An exciton moving across a magnetic field

An electron and a hole with mass ratio m_h/m_e = 1 have pseudomomentum K = 0.8 across a field B = 0.2, which puts their guiding centres K/B = 4 apart. In units with reduced mass and Coulomb coupling 1, their relative motion has H = ½p² + 0.005(x − 4)² + 0.005y² − 1/r. Enclose E, the second level with even parity under y → −y and even parity under z → −z, in the 3D continuum.

Bounds, including intermediate ones, are rounded outwards (lower ones down, upper ones up), and each ε up to which W ≥ 0 is proved is rounded down. Gaps and percentages come from the printed numbers.

Expanded, H = H₀ − 1/r with H₀ = ½p² + 0.005ρ² − 0.04x + 0.08, where ρ² = x² + y². Its normal modes have Ω = 0.1 along x; Ω = 0.1 along y, and motion along z is free. So its spectrum in the sector starts at E₀ = 0.1.

Dropping the harmonic terms leaves the Coulomb level n = 2, so E ≥ −1/8. Giving 0.445p² to the attraction puts its level n = 2 at −0.125/0.89. Then H₀ − 0.445p² starts at 0.1·√0.11 ≥ 0.0331. Together, E ≥ −0.1074.

To prove E ≥ ε, show that H − ε has at most one negative eigenvalue. For a share t of the kinetic energy, write H − ε = [t(p² + λ²)/2 − 1/r] + W. The bracket is diagonal in the Sturmians, which are Coulomb functions with the common exponent λ and ⟨1/r⟩ = 1. Its entries are tλn − 1, with n = radial nodes + ℓ + 1, so only the first few are negative. If W ≥ 0, then W ≥ WP(PWP)⁻¹PW for any projector P (Aronszajn), and with P on a few Sturmians that leaves a finite matrix.

Now P takes all Sturmians with n ≤ N. The upper bound is Rayleigh–Ritz's in the same shells, with its own λ, and both are checked in interval arithmetic.
N | functions | λ | t | lower | upper | gap/binding | seconds, given λ
2 | 3 | 0.65 | 0.643 | −0.0766 | −0.044 | 0.19 | 0.02
3 | 7 | 0.65 | 0.63 | −0.0723 | −0.0622 | 0.060 | 0.02
5 | 22 | 0.8 | 0.449 | −0.06952 | −0.06844 | 0.0064 | 0.03
7 | 50 | 0.8 | 0.448 | −0.069116 | −0.069016 | 5.9e-4 | 0.04
10 | 125 | 1 | 0.3 | −0.0690642 | −0.0690599 | 2.5e-5 | 0.07
14 | 308 | 1 | 0.3 | −0.069061289 | −0.069061256 | 2.0e-7 | 0.3
The binding energy obeys 0.169061256 ≤ E₀ − E ≤ 0.169061289, and relative gaps use its lower end. The earlier lower bounds fall short of the best upper one by 33% (free atom) and 23% (shared kinetic energy).

Keeping only the lowest angular momenta, at N = 10 and the same λ, with t searched afresh:
max ℓ | its weight in ψ at N = 14 (uncertified) | lower | upper
0 | 0.3988 | −0.168 | 0.05
1 | 0.5190 | −0.095 | −0.050
2 | 0.0680 | −0.0720 | −0.0656
3 | 0.0117 | −0.06972 | −0.06826
4 | 0.0020 | −0.06921 | −0.06888

At N = 10 and λ = 1, a small t leaves more Sturmians with tλn < 1, and a large t makes W ≥ 0 fail sooner:
t | 1/(tλ) | W ≥ 0 is proved up to ε = | lower
0.03 | 33.3 | 0.0834 | none found
0.07 | 14.3 | 0.0614 | none found
0.2 | 5.00 | −0.0106 | −0.0690689
0.3 | 3.33 | −0.0664 | −0.0690642
0.59 | 1.69 | −0.2310 | −0.232

The best Ritz function's moments (uncertified) are ⟨1/r⟩ ≈ 0.286, ⟨x²⟩ ≈ 15.6, ⟨y²⟩ ≈ 3.95, ⟨z²⟩ ≈ 8.33 and ⟨x⟩ ≈ 3.36.

Other levels, bounded the same way:
sector | level | lower | upper | level − E ≥ | ≤
even in y, odd in z | 1 | −0.04167 | −0.04166 | 0.02739 | 0.02741
odd in y, even in z | 1 | −0.00032 | −0.00031 | 0.06874 | 0.06876
odd in y, odd in z | 1 | 0.09156 | 0.09158 | 0.16062 | 0.16065
even in y, even in z | 1 | −0.41351 | −0.41346 | −0.34445 | −0.34439

Varying K/B, which leaves E₀ the same:
K/B | binding at least | at most
0.4 | 0.15582 | 0.15583
2.4 | 0.17241 | 0.17242
4 | 0.16906 | 0.16907
5.2 | 0.15798 | 0.15799
So the binding energy isn't monotonic in it.